Stark shift of nitrosobenzene at 8 kV/cm

Treat nitrosobenzene (SMILES O=Nc1ccccc1), with the dihedral C–C–N–O near 0°, as a rigid rotor with principal axes a, b and c, ignoring nuclear spin and any torsion or inversion (whose tunnelling can average away a component of a real dipole). Its calculated dipole (B3LYP/def2-SVPD) is 3.95 D along the a axis and 0.27 D along the b axis. With no angular momentum about the field, a state is a function of the field's direction n = (x, y, z) in the frame (a, b, c). In GHz, with its rounded rotational constants, a coupling of 0.5034 per D·kV/cm and L = −i n×∇ on the unit sphere,

H = 5.24 L_x² + 1.64 L_y² + 1.25 L_z² − 15.9x − 1.1y.

Bound its lowest eigenvalue E, and how well 8 kV/cm orients the dipole. All claims are about this model, not about experiment.

Bounds, including derived ones and any figure marked "at least", are rounded outwards (lower ones down, upper ones up), and the field term's minimum is rounded down. Gaps and percentages come from the printed bounds.

The field term alone gives E ≥ −15.9381. To use the kinetic energy, take Barta's bound E ≥ min Hψ/ψ with ψ = exp(k·n). The linear part of this local energy is (2.89k_x − 15.9)x + (6.49k_y − 1.1)y, when k_z = 0, and the rest is −5.24(n×k)_x² − 1.64(n×k)_y² − 1.25(n×k)_z². Cancelling the linear part, with k ≈ (5.5, 0.169, 0), proves E ≥ −49.8, worse than before. The better choice k = (2, 0.09, 0) has

Hψ/ψ ≈ −10.12x − 0.5159y − 0.0101x² + 0.45xy − 5y² − 6.6024z².

Add 6.603(x² + y² + z² − 1), which is zero, and complete the squares:

6.593(x + 0.03413y − 0.7675)² + 1.595(y − 0.05345)² + 0.000556z² − 10.4911.

Done in exact fractions, this gives E ≥ −10.492.

From above, k = (2.34, 0.1, 0) has |⟨n⟩| = coth 2|k| − 1/(2|k|) = 0.786690, with |k| = 2.34214, and energy (0.786690/2.34214)(1.445·2.34² + 3.245·0.1² − 15.9·2.34 − 1.1·0.1). Hence E ≤ −9.865.

For a convergent ladder, keep the spherical harmonics up to J, and within the rest replace the field term by its minimum, about −15.9381. That lowers H and leaves only shell J + 1 coupled; higher shells lie above 1.25(J + 2)(J + 3) − 15.9381. At J = 0 the coupled levels solve E = −15.9²/[3(−13.05 − E)] − 1.1²/[3(−9.45 − E)], the rest of shell 1 lies at −9.06, and the bound is the least of all these.

J | lower | Ritz (upper) | gap/|E| | time
0 | −18 | 0 | 182% | 6 ms
1 | −13.8 | −7.8 | 61% | 5 ms
2 | −10.34 | −9.61 | 7.4% | 5 ms
3 | −9.905 | −9.870 | 0.35% | 8 ms
4 | −9.89014 | −9.88916 | 0.0099% | 7 ms
5 | −9.889850 | −9.889833 | 0.00017% | 9 ms
6 | −9.8898464 | −9.8898461 | 3.0×10⁻⁶% | 10 ms

So the exponentials miss E by 6.1% from below and 0.25% from above, and the ladder passes them at J = 2 and J = 3. Second-order perturbation theory, −(15.9²/2.89 + 1.1²/6.49)/3 = −29.2, is too low by at least 19. Harmonic libration about the field, with quanta 6.312 and 7.268, gives half their sum less 15.9381, or −9.148, too high by at least 0.74. Taken alone, the dipole along a gives [−9.8702, −9.8701] and the dipole along b gives [−0.061753, −0.061752]; their sum is too low by at least 0.042.

E is concave in the field, and its slope against the relative field is −√(15.9² + 1.1²)⟨cos⟩, for the angle between dipole and field. At 7.92 and 8.08 kV/cm it is at least −9.76468 and −10.01519, against at most −9.88984 midway. So (−9.76468 + 9.88984)/0.01 ≤ √(15.9² + 1.1²)⟨cos⟩ ≤ (−9.88984 + 10.01519)/0.01, and for nitrosobenzene ⟨cos⟩ lies in [0.7852, 0.7865]. The last Ritz state has ⟨n⟩ = (0.785, 0.036, 0), uncertified, for a dipole along (0.998, 0.069, 0). The next eigenvalue of this H, 2.89 above E without a field, lies in [0.2698401, 0.2698439] by the last row's matrices, which is 10.1596 to 10.1597 above it.

Gaps and ratios use the printed bounds unless stated. Intermediate decimals and uncertified values are each rounded from full precision. The comparisons with E use the table's best bounds, which are tighter than the worked exponentials'.